Particular solutions in a notched pentagon

The vertices are A(1, 0), B(4, 1), C(1, 4), D(0, 1) and E(1, 1), anticlockwise. Enclose the lowest eigenvalues of the continuum −∇² with hard walls.

Bounds are rounded outwards (lower ones down, upper ones up), and the relative error ε is rounded up.

In polar coordinates about a corner, with θ = 0 on the next side and continuous across the polygon, write [ν] = J_ν(1.74r) sin νθ. If ν is a multiple of 180°/angle, this vanishes on both adjacent sides. The sum u of the terms below solves −∇²u = 1.74²u exactly, and is fitted to be small on the walls. Every fit starts from an accurate finite-element estimate of the level.

corner | angle | terms | r, θ at (1.8, 1.6) | value there
A | 71.57° | −0.96[2.515] − 3.47[5.030] | 1.789, 45.0° | −0.2526
B | 63.43° | −1.53[2.838] + 1.62[5.675] | 2.280, 29.7° | −0.6506
C | 63.43° | 2.91[2.838] | 2.530, 36.9° | 1.1957
D | 71.57° | −1.8[2.515] − 3.09[5.030] | 1.897, 18.4° | −0.7669
E | 270° | 1.18[2/3] + 0.28[4/3] − 2.25[2] − 1.66[8/3] − 0.35[10/3] + 3.44[4] + 0.87[14/3] − 1.23[16/3] | 1.000, 126.9° | 1.4772

side | u at its midpoint, corner by corner | proved bound on its size along the side
AB | −0.326 + 0.799 − 0.451 = 0.022 | 0.043
BC | 0.169 − 0.732 + 0.574 = 0.011 | 0.031
CD | −0.355 + 0.634 − 0.256 = 0.023 | 0.032
DE | 0.1697 − 0.5000 + 0.3298 = −0.0005 | 0.011
EA | −0.4293 + 0.0640 + 0.3590 = −0.0063 | 0.013

On the disc of radius 1 about (1.8, 1.6), the angular mean of u is 1.003 J₀(1.74r), whose square integrates to 1.003²π×1²(J₀² + J₁²), with J₀ = 0.375 and J₁ = 0.580 at the rim. So ‖u‖ ≥ 1.22. Then ε = (wall maximum)√area/‖u‖ ≤ 0.043√7.5/1.22 ≤ 0.097, and Moler–Payne puts a level between 1.74²/(1 ± ε), in [2.75, 3.36]. It is λ₁, since finite elements prove λ₂ ≥ 6.17. Longer sums, with the wavenumber refitted, give:

terms | relative error ε | lower | upper | time
16 | 0.063 | 2.83 | 3.23 | 0.2 s
24 | 0.0014 | 3.0241 | 3.0327 | 0.3 s
32 | 0.00032 | 3.0274 | 3.0294 | 0.4 s
40 | 1.9×10⁻⁵ | 3.02836 | 3.02849 | 0.5 s
48 | 7.2×10⁻⁶ | 3.028401 | 3.028445 | 0.5 s

With one corner left out and all 32 terms placed at the others, ε is 0.54 without E (ν = 2/3), 0.0016 without B (ν = 2.838), 0.0016 without C (ν = 2.838), 0.00039 without A (ν = 2.515) and 0.00039 without D (ν = 2.515).

Higher levels are enclosed in the same way, and numbered by finite-element bounds on their neighbours.

level | the one before ≤ | the next ≥ | ε, 48 terms | enclosure
2 | 3.03 | 8.44 | 3.1×10⁻⁶ | 6.208548 to 6.208587
3 | 6.21 | 11.1 | 3.4×10⁻⁵ | 8.54429 to 8.54488
4 | 8.55 | 11.5 | 2.8×10⁻⁶ | 11.252773 to 11.252837